Bounds from concavity in the t–Jz model on a chain with four-rings, pentagons and five sites per cell at n = 4/5

Spin-½ electrons move on an infinite one-dimensional lattice with sites A, B, C, D and E in each cell, and the operators c are projected so that no site is doubly occupied. Each cell's bonds, with the far end's cell offset in brackets, are of four types:
  α: A–B, E–D(1)
  β: A–C, C–E
  γ: A–D, E–B(1)
  δ: B–D(1)
Coordination numbers are 3 for A, B, D and E, and 2 for C.

  H = Σ_bonds [−t T_ij + Jz(Sᶻ_i Sᶻ_j − (1/4) n_i n_j)],

with T_ij = Σ_σ (c†_iσ c_jσ + h.c.), n_i = n_i↑ + n_i↓ and S_i the spin at i. Here t = −1 and Jz = 0.4. There are n = 4/5 electrons per site, or 4 per cell, with any magnetization, and e is the ground-state energy per site. What do energy bounds at other values of Jz prove about w = ⟨∂H/∂Jz⟩ per site, in any ground state at Jz = 0.4?

Bounds on e and w are rounded outwards (lower ones down, upper ones up), and a tiny safety margin can shift even round values. Gaps come from the printed numbers.

Here w = 0.4⟨Sᶻ_i Sᶻ_j on α bonds⟩ − 0.1⟨n_i n_j on α bonds⟩ + 0.4⟨Sᶻ_i Sᶻ_j on β bonds⟩ − 0.1⟨n_i n_j on β bonds⟩ + 0.4⟨Sᶻ_i Sᶻ_j on γ bonds⟩ − 0.1⟨n_i n_j on γ bonds⟩ + 0.2⟨Sᶻ_i Sᶻ_j on δ bonds⟩ − 0.05⟨n_i n_j on δ bonds⟩, averaged over equivalent terms. The ground state at Jz = 0.4 is a trial state at any other Jz, so e(Jz) ≤ e(0.4) + (Jz − 0.4)w. A lower bound at a larger Jz therefore limits w from below, and one at a smaller Jz from above.

Lower bounds come from Anderson's argument. In a symmetry-averaged state equivalent terms have equal means, so one cell of H − μ Σ n_i has the same mean as any cluster operator h with the same total coefficient for each type of term. That mean is at least the lowest level of h over all particle numbers. The equivalent sites are A ~ E and B ~ D. The coefficients are optimized on the sites B0 C0 E0 A1 D1, and then on E0 A1 B1 C1 D1 E1 A2 B2 D2, there with T_ij and S_i·S_j allowed on further pairs, in 4 s a point. Sites are named by position, so B1 is site B of cell 1. Upper bounds are from matrix-product states of bond dimension up to 56. The gap between the two is given relative to the energy that the upper bound gains over uncorrelated sites, filled at random.

At Jz = 0.4, with sites numbered from 1 as listed, the coefficients on five sites, at μ = 1.77, round to
  h = 2 T_35 + 2 T_23 + 2 T_45 + T_15 + 0.8 Sᶻ_3 Sᶻ_5 + 0.8 Sᶻ_2 Sᶻ_3 + 0.8 Sᶻ_4 Sᶻ_5 + 0.4 Sᶻ_1 Sᶻ_5 − 0.2 n_3 n_5 − 0.2 n_2 n_3 − 0.2 n_4 n_5 − 0.1 n_1 n_5 − 2.45 n_3 − 1.09 n_4 − 0.05 n_1 − 3.49 n_5 − 1.77 n_2.
With 0, 1, 2, … electrons the lowest levels are about 0.00, −6.00, −9.50, −10.47, −10.625, −10.25. The proved minimum gives e ≥ [−10.6252 + 1.77 × 4]/5 ≥ −0.7091. A separate certificate, not shown, has less rounded coefficients, and its own minimum over all particle numbers gives −0.7089.

At Jz = 0.8, the coefficients on five sites, at μ = 1.21, round to
  h = 2 T_35 + 2 T_23 + 2 T_45 + T_15 + 1.6 Sᶻ_3 Sᶻ_5 + 1.6 Sᶻ_2 Sᶻ_3 + 1.6 Sᶻ_4 Sᶻ_5 + 0.8 Sᶻ_1 Sᶻ_5 − 0.4 n_3 n_5 − 0.4 n_2 n_3 − 0.4 n_4 n_5 − 0.2 n_1 n_5 − 1.87 n_3 − 0.55 n_4 + 0.12 n_1 − 2.54 n_5 − 1.21 n_2.
The levels are about 0.00, −5.25, −8.30, −9.093, −9.103, −8.85. The proved minimum gives e ≥ [−9.1030 + 1.21 × 4]/5 = −0.8526.

The table's other lower bounds, including all those on 9 sites, come from separate certificates that are not shown. Unless stated otherwise, what follows uses the better lower bound in each row.
Jz | lower bound, 5 sites | lower bound, 9 sites | upper bound | uncorrelated sites | gap
0 | −0.5712 | −0.4974 | – | – | –
0.1 | −0.6054 | −0.5245 | – | – | –
0.2 | −0.6397 | −0.5555 | −0.5338 | −0.0448 | 4.4%
0.3 | −0.6742 | −0.5885 | – | – | –
0.4 | −0.7089 | −0.6230 | −0.6047 | −0.0896 | 3.6%
0.6 | −0.7797 | −0.6948 | – | – | –
0.8 | −0.8526 | −0.7698 | −0.7566 | −0.1792 | 2.3%
1.2 | −1.0033 | −0.9265 | – | – | –
1.6 | −1.1647 | −1.0909 | – | – | –

The chords from Jz = 0.4 are:
  to 0: w ≤ (−0.6047 + 0.4974)/0.4 ≤ −0.268
  to 0.1: w ≤ (−0.6047 + 0.5245)/0.3 ≤ −0.267
  to 0.2: w ≤ (−0.6047 + 0.5555)/0.2 ≤ −0.246
  to 0.3: w ≤ (−0.6047 + 0.5885)/0.1 ≤ −0.162
  to 0.6: w ≥ (−0.6948 + 0.6047)/0.2 ≥ −0.451
  to 0.8: w ≥ (−0.7698 + 0.6047)/0.4 ≥ −0.413
  to 1.2: w ≥ (−0.9265 + 0.6047)/0.8 ≥ −0.403
  to 1.6: w ≥ (−1.0909 + 0.6047)/1.2 ≥ −0.406
So −0.403 ≤ w ≤ −0.268, from Jz = 1.2 and 0. The trial state has −0.366 (uncertified). With five sites the range is −0.467 to −0.083. The short chord to 0.6 is not the best, and over so small a step the gap 0.0183 amounts to 0.092 in w.

At Jz = 0.2 the best chords go to 1.2 and 0: w ≥ (−0.9265 + 0.5338) ≥ −0.393 and w ≤ (−0.5338 + 0.4974)/0.2 ≤ −0.182, against −0.298 in the trial state.
At Jz = 0.8 the best chords go to 1.6 and 0.3: w ≥ (−1.0909 + 0.7566)/0.8 ≥ −0.418 and w ≤ (−0.7566 + 0.5885)/0.5 ≤ −0.336, against −0.392 in the trial state.
These two ranges overlap, so they do not prove that w changes at all. Concavity also fills in the table: e(0.5) is at least the average of −0.6230 and −0.6948, so at least −0.6589, and at most −0.6047 + 0.1 × (−0.268) ≤ −0.6315.